Weighted clusters for the spin-1/2 XXZ model on a five-coordinated hexagonal net, J = (0.6, 0.5, 1), Δ = −0.25

Spins 1/2 sit on an infinite five-coordinated hexagonal net. Its 3D cell has six sites (A1 to A6), and A6(0,0,−1) is A6 shifted by (0,0,−1) cells. Each cell's 15 bonds form three symmetry classes:
class 1, J₁ = 0.6: A1–A2, A1–A6(0,0,−1), A2–A3, A3–A5(0,0,1), A4–A5, A4–A6 (making chains)
class 2, J₂ = 0.5: A1–A5, A2–A4, A3–A6 (making dimers)
class 3, J₃ = 1: A1–A3(−1,0,−1), A1–A4(0,1,0), A2–A5(0,1,0), A2–A6(1,1,0), A3–A4(1,1,0), A5–A6(1,0,−1) (making chains)
H = Σ J (SˣᵢSˣⱼ + SʸᵢSʸⱼ + Δ SᶻᵢSᶻⱼ) counts each bond once, with Δ = −0.25 and ħ = 1. Bound the ground-state energy per site, e.

Bounds are rounded outwards (lower ones down, upper ones up). Unless stated otherwise, gaps and percentages come from the printed numbers.

Let t₁, t₂, t₃ be the means of ⟨SˣSˣ + SʸSʸ⟩ over each class and z₁, z₂, z₃ those of ⟨SᶻSᶻ⟩ over each class. Then e = 0.6 t₁ + 0.25 t₂ + t₃ − 0.15 z₁ − 0.0625 z₂ − 0.25 z₃. One bond splits by its total Sᶻ, with levels −0.2625, 0.3375, −0.0375 in class 1; −0.21875, 0.28125, −0.03125 in class 2; −0.4375, 0.5625, −0.0625 in class 3. Term by term, e ≥ −0.2625 − (1/2) × 0.21875 − 0.4375 > −0.8094.

Any state bounds e from above. These repeat a unit along the given cell vectors, perhaps with commuting or disjoint gates on top, so that interval arithmetic can evaluate them on the infinite lattice.
optimized unit | repeated by | e ≤
24 unentangled spins | (2,2,0) (1,0,1) (1,0,−1) | −0.3696
24 spins with 60 commuting gates exp(−iθSᶻSᶻ), one a bond, in local axes | (2,2,0) (1,0,1) (1,0,−1) | −0.3894
two 12-site clusters | (2,2,0) (1,0,1) (1,0,−1) | −0.3851
one 12-site cluster joined by three 4-site gates | (1,1,−1) (1,0,0) (0,1,1) | −0.3898

For Anderson's cluster bound, spread one cell's total couplings, 3.6 for t₁, 1.5 for t₂, 6 for t₃, −0.9 for z₁, −0.375 for z₂ and −1.5 for z₃, over the matching terms in a cluster, to make an operator W. Averaged over its symmetry copies, ⟨W⟩ = 6e in the ground state, so e ≥ λ/6 for its lowest eigenvalue λ. The weights can be tuned, and other terms added with weights that cancel over equivalent places, since neither changes that average. These are five of 38 clusters tried with tuned weights, each the best trade-off of bound and simplicity in its size range, except IV, picked as a weaker contrast:
I, A1 with its five neighbours and two further sites: A1, A5, A2, A6(0,0,−1), A4(0,1,0), A3(−1,0,−1), A5(−1,0,0), A5(0,1,0)
II, A1 with its five neighbours and four further sites: A1, A5, A2, A6(0,0,−1), A4(0,1,0), A3(−1,0,−1), A5(−1,0,0), A5(0,1,0), A3(−1,0,0), A4(0,1,−1)
III, A1 with its five neighbours and six further sites: A1, A5, A2, A6(0,0,−1), A4(0,1,0), A3(−1,0,−1), A5(−1,0,0), A5(0,1,0), A4, A3(0,0,−1), A3(−1,0,0), A4(0,1,−1)
IV, a square with four of its twelve neighbours and four further sites: A1, A2, A5(0,1,0), A4(0,1,0), A4, A5, A1(0,1,0), A2(0,1,0), A1(0,−1,0), A2(0,−1,0), A4(0,2,0), A5(0,2,0)
V, A1 with its five neighbours and eight further sites: A1, A5, A2, A6(0,0,−1), A4(0,1,0), A3(−1,0,−1), A5(−1,0,0), A5(0,1,0), A4, A3(0,0,−1), A3(−1,0,0), A4(0,1,−1), A6(1,1,0), A2(−1,−1,−1)

The table has certified lower bounds on e, with the number of free weights in brackets. The gap is from a row's best bound to the best trial state's energy, relative to that energy's magnitude, 0.3898.
cluster | sites | bonds by class | equal weights | tuned weights | added pair terms | added four-site terms | gap | seconds
I | 8 | 4+1+4 | −0.5457 | −0.5234 (4) | −0.5203 (6) | −0.5203 (9) | 33% | 0.5
II | 10 | 4+1+6 | −0.5353 | −0.5135 (6) | −0.5114 (14) | not run | 31% | 0.7
III | 12 | 6+3+6 | −0.5310 | −0.5090 (10) | −0.4343 (32) | not run | 11% | 3
IV | 12 | 6+4+6 | −0.5522 | −0.5489 (6) | −0.5489 (12) | not run | 41% | 1
V | 14 | 6+3+8 | −0.5204 | −0.5044 (12) | −0.4318 (46) | not run | 11% | 16
On V, tuned weights close 12% of the gap from −0.5204 and added pair terms 56%. The 10 sites of II beat the 12 of IV by 0.0375.

Number the sites of V from 1 to 14. Each row's terms share its weight evenly.
for | terms | equal weight | mean in a ground state of that W | tuned weight
t₁ | 1–3, 1–4 | 1.2 | −0.253 | 3.8
t₁ | 2–9, 2–10 | 1.2 | −0.317 | −0.2
t₁ | 5–8, 6–7 | 1.2 | −0.281 | 0
t₂ | 1–2 | 0.5 | −0.255 | 1.1
t₂ | 3–9, 4–10 | 1 | −0.267 | 0.4
t₃ | 1–5, 1–6 | 1.5 | −0.261 | 3.7
t₃ | 3–8, 4–7 | 1.5 | −0.299 | 0.5
t₃ | 3–13, 4–14 | 1.5 | −0.329 | 0.7
t₃ | 5–11, 6–12 | 1.5 | −0.356 | 1.1
z₁ | 1–3, 1–4 | −0.3 | −0.025 | −1.9
z₁ | 2–9, 2–10 | −0.3 | −0.075 | 0.4
z₁ | 5–8, 6–7 | −0.3 | −0.049 | 0.6
z₂ | 1–2 | −0.125 | −0.027 | −0.5
z₂ | 3–9, 4–10 | −0.25 | −0.036 | 0.125
z₃ | 1–5, 1–6 | −0.375 | −0.036 | −1.4
z₃ | 3–8, 4–7 | −0.375 | −0.059 | 0.4
z₃ | 3–13, 4–14 | −0.375 | −0.081 | 0.1
z₃ | 5–11, 6–12 | −0.375 | −0.107 | −0.6
Equal weights let t₃ be −0.356 on 5–11 but −0.261 on the equivalent 1–5. Tuning gives these two terms the weights 0.55 and 1.9, and both means become −0.290 in a mixture of the tuned W's lowest states. For total Sᶻ = 0, 1, 2, 3, 4, W's lowest levels are −3.0267, −3.0204, −2.9758, −2.8685, −2.6623, and no other sector goes below the least of them. With these rounded weights, interval Cholesky factorization proves W ≥ −3.0268, so e ≥ −0.5045. The table's −0.5044 comes from a separate certificate, with the weights tuned to seven decimals.

That optimum still tells apart operators that the lattice makes equivalent. Added terms equalize the sets (a), (b) and (c) in turn, each the best of up to four tried, using five of the 34 further free weights.
set | added terms | mean just before its turn | weight
(a) | SˣSˣ + SʸSʸ on 3–11, 4–12 | −0.251 | −0.42
(a) | SˣSˣ + SʸSʸ on 5–7, 6–8 | −0.244 | 0.3
(a) | SˣSˣ + SʸSʸ on 5–13, 6–14 | −0.247 | 0.01
(a) | SˣSˣ + SʸSʸ on 7–9, 8–10 | 0.265 | 0.11
(b) | SˣSˣ + SʸSʸ on 3–10, 4–9 | 0.046 | −0.5
(b) | SˣSˣ + SʸSʸ on 7–11, 8–12 | 0.149 | 0.5
(c) | SˣSˣ + SʸSʸ on 3–7, 4–8 | 0.049 | −0.37
(c) | SˣSˣ + SʸSʸ on 9–11, 10–12 | 0.121 | 0.37
The 18 earlier weights are now 1.75, 1.05, 0.8, 1.35, 0.15, 3.53, 0.32, 0.11, 2.04, −0.23, −0.5, −0.17, −0.455, 0.08, −0.32, −0.04, 0.21, −1.35. With this rounding, W ≥ −2.6317, so e ≥ −0.4387, a gain of 0.0658. With unrounded weights, the three steps bring 89%, 8% and 3% of the gain. The table's −0.4318 comes from a separate certificate, with all 46 free weights tuned to seven decimals.

The best lower bound is the table's entry for V with added pair terms, whose certificate isn't printed. So −0.4318 ≤ e ≤ −0.3898, which is 0.0202 to 0.0622 below the unentangled state's −0.3696. Diagonalizing 12 sites with periods (1,1,−1) (1,0,0) (0,1,1) gives an uncertified −0.4029.
uncertified mean | optimum of cluster V | best trial state | difference × coefficient in e
t₁ | −0.1277 | −0.1014 | 0.0158
t₂ | −0.2765 | −0.2191 | 0.0144
t₃ | −0.3066 | −0.2870 | 0.0196
z₁ | −0.0123 | −0.0023 | −0.0015
z₂ | −0.0349 | 0.0000 | −0.0022
z₃ | −0.0664 | −0.0499 | −0.0041
The last column adds up to 0.0420, which is cluster V's gap.

Retuning cluster III, without added terms, at other values of Δ gives these bounds, beside some of its uncertified means:
Δ | e ≥ | z₁ | z₂ | z₃
−0.85 | −0.4695 | −0.03 | −0.03 | −0.03
−0.65 | −0.4807 | −0.03 | −0.03 | −0.04
−0.45 | −0.4940 | −0.03 | −0.03 | −0.04
−0.05 | −0.5259 | −0.04 | −0.04 | −0.06
0.15 | −0.5444 | −0.04 | −0.04 | −0.06
0.55 | −0.5873 | −0.05 | −0.05 | −0.08
Used as a trial state at another Δ, the original ground state has energy e + (0.6 z₁ + 0.25 z₂ + z₃)(Δ + 0.25), which can't be below that row's bound. Since e ≤ −0.3898, Δ = 0.55 gives 0.6 z₁ + 0.25 z₂ + z₃ ≥ (−0.5873 + 0.3898)/0.8 ≥ −0.247 and Δ = −0.85 gives 0.6 z₁ + 0.25 z₂ + z₃ ≤ (−0.4695 + 0.3898)/(−0.6) ≤ 0.133.